Ground-state bootstrap of a Kerr oscillator with two- and three-photon driving

A bosonic mode a has, with no cut-off on the number of quanta,
  H = a†²a² − 0.25(a†² + a²) − 0.25(a†³ + a³).
Bound its lowest eigenvalue E₀ on both sides.

Bounds, including derived ones, are rounded outwards (lower ones down, upper ones up). Widths and growth factors come from the printed numbers, and keep two significant digits.

Means are taken in a ground state, averaged over complex conjugation, so they are real. The equation of motion is
  [a, H] = 2a†a² − 0.75a†² − 0.5a†
For y(m, n) = ⟨a†ᵐaⁿ⟩, stationarity is the recursion
  2(m − n) y(m + 1, n + 1) + 0.75n y(m + 2, n − 1) − 0.75m y(m − 1, n + 2) + 0.5n y(m + 1, n − 1) + (m − n)(m + n − 1) y(m, n) − 0.5m y(m − 1, n + 1) + 0.75n(n − 1) y(m + 1, n − 2) − 0.75m(m − 1) y(m − 2, n + 1) + 0.25n(n − 1) y(m, n − 2) − 0.25m(m − 1) y(m − 2, n) + 0.25n(n − 2)(n − 1) y(m, n − 3) − 0.25m(m − 2)(m − 1) y(m − 3, n) = 0
Some of its first cases, as ⟨[O, H]⟩ = 0, are
  O = a: 2⟨a†a²⟩ − 0.75⟨a²⟩ − 0.5⟨a⟩ = 0
  O = a²: 4⟨a†a³⟩ − 1.5⟨a†a²⟩ + 2⟨a²⟩ − ⟨a†a⟩ − 1.5⟨a⟩ − 0.5 = 0
  O = a†a²: 2⟨a†²a³⟩ + 0.75⟨a⁴⟩ − 1.5⟨a†a³⟩ + 0.5⟨a³⟩ + ⟨a†a²⟩ − 1.5⟨a²⟩ − 0.5⟨a⟩ = 0
  O = a³: 6⟨a†a⁴⟩ − 2.25⟨a†²a²⟩ + 6⟨a³⟩ − 1.5⟨a†a²⟩ − 4.5⟨a†a⟩ − 1.5⟨a⟩ − 1.5 = 0
No operator lowers the ground energy, so ⟨O†[H, O]⟩ ≥ 0:
  O = a: −2⟨a†²a²⟩ + 0.75⟨a³⟩ + 0.5⟨a²⟩ ≥ 0
  O = a†: 2⟨a†²a²⟩ − 0.75⟨a³⟩ − 0.5⟨a²⟩ + 4⟨a†a⟩ ≥ 0
  O = a†a: 2.25⟨a³⟩ + ⟨a²⟩ ≥ 0
  O = a²: −4⟨a†³a³⟩ + 1.5⟨a†a⁴⟩ + ⟨a†a³⟩ − 2⟨a†²a²⟩ + 1.5⟨a³⟩ + 0.5⟨a²⟩ ≥ 0
  O = a†²: 4⟨a†³a³⟩ − 1.5⟨a†a⁴⟩ − ⟨a†a³⟩ + 26⟨a†²a²⟩ − 4.5⟨a³⟩ − 2.5⟨a²⟩ + 32⟨a†a⟩ + 4 ≥ 0

For a short certificate, H equals −0.277 + v†Gv, where the positive pivots of G's Gaussian elimination show that it is a sum of squares:
  v = (a², a†a, a, a†, 1), G = [0.9294, 0, −0.0415, −0.25, −0.246; 0, 0.0706, 0.0598, −0.0183, −0.0982; −0.0415, 0.0598, 0.0535, −0.004, −0.073; −0.25, −0.0183, −0.004, 0.0723, 0.0913; −0.246, −0.0982, −0.073, 0.0913, 0.2047], pivots ≈ 0.93, 0.071, 9.9×10⁻⁴, 1.9×10⁻⁴, 0.0023
So E₀ ≥ −0.277.

By themselves, squares O†O with O above degree 2 add nothing, since their leading terms can't cancel. They count in the rows that impose both ⟨O†O⟩ ≥ 0 and ⟨O†[H, O]⟩ ≥ 0. The table has the least and greatest ⟨H⟩ that the constraints allow, for all O up to a degree, from exactly checked semidefinite duals. The width between them is relative to 0.0771, the best upper bound's gain over the best coherent state, whose energy is about −0.1771.

constraints | free moments | lower | upper | width | seconds
squares only | 8 | −0.2579 | none | — | 0.02
both, degree 2 | 8 | −0.2579 | −0.0681 | 2.5 | 0.04
both, degree 3 | 11 | −0.25434 | −0.0786 | 2.3 | 0.07
both, degree 4 | 14 | −0.2542038732 | −0.0872 | 2.2 | 0.1
both, degree 5 | 17 | −0.2542038718 | −0.2542038669 | 6.4×10⁻⁸ | 0.2

A trial state with 70 oscillator states gives E₀ ≤ −0.2542038717. With constraints left out at degree 4, each bound's distance from the opposite end of the best interval, [−0.2542038718, −0.2542038717], grows by the factor in brackets:

restriction | lower | upper
O above degree 2 only annihilates | −0.2575 (×2.2×10⁶) | −0.0777 (×1.1)
O above degree 2 has at most one creation operator | −0.254226 (×15000) | −0.0808 (×1.0)
⟨O†[H, O]⟩ ≥ 0 only to degree 3, stationarity kept | −0.254203883 (×7.5) | −0.0849 (×1.0)
⟨O†O⟩ only to degree 3 | −0.25433 (×84000) | −0.0793 (×1.0)

With ⟨H⟩ at most the trial state's energy, the constraints bound other means, beside uncertified values.

mean of | certified at degree 4 | an optimum with squares only
a†a | [0.79656, 0.79657] | 0.86
a†²a² | [0.29871, 0.29873] | 0.31
a† + a | [1.34245, 1.34247] | 1.33
a†² + a² | [0.93498, 0.93500] | 0.92

The best coherent state, rounded to a = 0.7, gives E₀ ≤ −0.1764. On the Fock states |0⟩, |1⟩, |2⟩, |3⟩, |4⟩,
  H = [0, 0, −0.25√2, −0.25√6, 0; 0, 0, 0, −0.25√6, −0.5√6; −0.25√2, 0, 2, 0, −0.5√3; −0.25√6, −0.25√6, 0, 6, 0; 0, −0.5√6, −0.5√3, 0, 12],
and the vector (0.64, 1, 0.14, 0.16, 0.11) gives E₀ ≤ −0.233. The ratio ⟨a†²a²⟩/⟨a†a⟩² is in [0.4707, 0.4709], so the number distribution is narrower than Poisson's.